Model of an ion on its first red and second blue sidebands: lowest level of a sector

A doublet (σz = ±1, σ₊ = σ₋† = |↑⟩⟨↓|) couples to an untruncated oscillator a. In units of a's quantum,
H = a†a + 0.25σz + 0.4(aσ₊ + a†σ₋) + 0.2(a†²σ₊ + a²σ₋).
Enclose the lowest energy E among the states that H connects to |0,↓⟩ (no quanta).

Bounds are rounded outwards (lower ones down, upper ones up). Gaps, misses and percentage errors come from the printed numbers.

aσ₊ annihilates |0,↓⟩, and a†²σ₊ and a†σ₋ alternately generate |0,↓⟩, |2,↑⟩, |3,↓⟩, |5,↑⟩, |6,↓⟩, …. In this chain d(n) = ⟨n|H|n⟩ and β(n) = ⟨n−1|H|n⟩², counting sites from 0.
|3j,↓⟩: d(2j) = 3j − 0.25, β(2j) = 0.16(3j).
|3j+2,↑⟩: d(2j+1) = (3j+2) + 0.25 = 3j + 2.25, β(2j+1) = 0.04(3j+2)(3j+1).
Thus d = −0.25, 2.25, 2.75, 5.25, 5.75, 8.25, 8.75, 11.25, … and β = 0, 0.08, 0.48, 0.8, 0.96, 2.24, 1.44, 4.4, ….

For any weight q > 0, a link can lower the energy by at most qψ(n)² + (β/q)ψ(n−1)², by a completed square. So H ≥ diag R, with R(n) = d(n) − q(n) − β(n+1)/q(n+1) and q(0) = 0. The weights q(2j) = 0.4(3j) and q(2j+1) = 3j+2 give
R(2j) = 3j − 0.25 − 0.4(3j) − 0.04(3j+1) = 1.68j − 0.29,
R(2j+1) = 3j + 2.25 − (3j+2) − 0.4 = −0.15.
So R = −0.29, −0.15, 1.39, −0.15, 3.07, … and E ≥ R(0) = −0.29.

Now keep sites 0 to 3 exact. For the tail, q(2j) = 0.8(3j) and q(2j+1) = 0.8(3j+2) give
R(2j) = 3j − 0.25 − 0.8(3j) − 0.05(3j+1) = 0.45j − 0.3,
R(2j+1) = 3j + 2.25 − 0.8(3j+2) − 0.2 = 0.6j + 0.45.
Beyond site 3, R(n) ≥ R(4) = 0.6 ≥ x = −0.2839, so there the pivots of H − x, eliminated inwards by p(n) = d(n) − x − β(n+1)/p(n+1), are at least q(n). From q(4) = 4.8, rounding down:
p(3): 5.5339 − 0.96/4.8 → 5.3339
p(2): 3.0339 − 0.8/5.3339 → 2.8839
p(1): 2.5339 − 0.48/2.8839 → 2.3674
p(0): 0.0339 − 0.08/2.3674 → 0.0001
All are positive, so E ≥ −0.2839. The state ψ = (100, −12, 3) has Σψ² = 10153 and Σdψ² = −2500 + 324 + 24.75 = −2151.25, and the links subtract 2(1200√0.08 + 36√0.48) ≥ 728.7, so ⟨H⟩ ≤ (−2151.25 − 728.7)/10153 ≤ −0.2836.

The coupling lowers the level by S = d(0) − E ≈ 0.0338. Each row is a separate certificate, whose pivots keep more digits than the worked ones.
last site kept | lower (pivots) | upper (chain cut there) | gap/S | time
1 | −0.2843 | −0.2816 | 0.080 | 3 ms
2 | −0.28384 | −0.28367 | 0.0050 | 4 ms
3 | −0.2837932 | −0.2837887 | 1.3e-4 | 3 ms
4 | −0.28379241 | −0.28379218 | 6.8e-6 | 3 ms
5 | −0.2837923520 | −0.2837923478 | 1.2e-7 | 3 ms

The bound −0.29 misses by 18% of S, of which 54% is ⟨R⟩ − R(0) and 46% the dropped squares. Uncertified, ⟨a†a⟩ ≈ 0.0307 and ⟨σz⟩ ≈ −0.972.

Second-order perturbation theory about site 0 gives −0.25 − 0.08/2.5 ≈ −0.282000, which is too high by 5.3% of S. Fourth order adds (0.08/2.5²)(0.08/2.5 − 0.48/3) ≈ −0.001638, and the sum, −0.283638, is too high by 0.46% of S.

With the couplings scaled by λ, new round weights, and the miss and S taken from each row's upper bound:
λ | bound from the least R | E | its miss/S
0.25 | −0.252500 | [−0.252007, −0.252006] | 25%
0.5 | −0.26000 | [−0.25811, −0.25810] | 23%
1.5 | −0.34000 | [−0.33229, −0.33228] | 9.4%
2 | −0.4500 | [−0.4180, −0.4179] | 19%
3 | −1.950 | [−0.981, −0.980] | 133%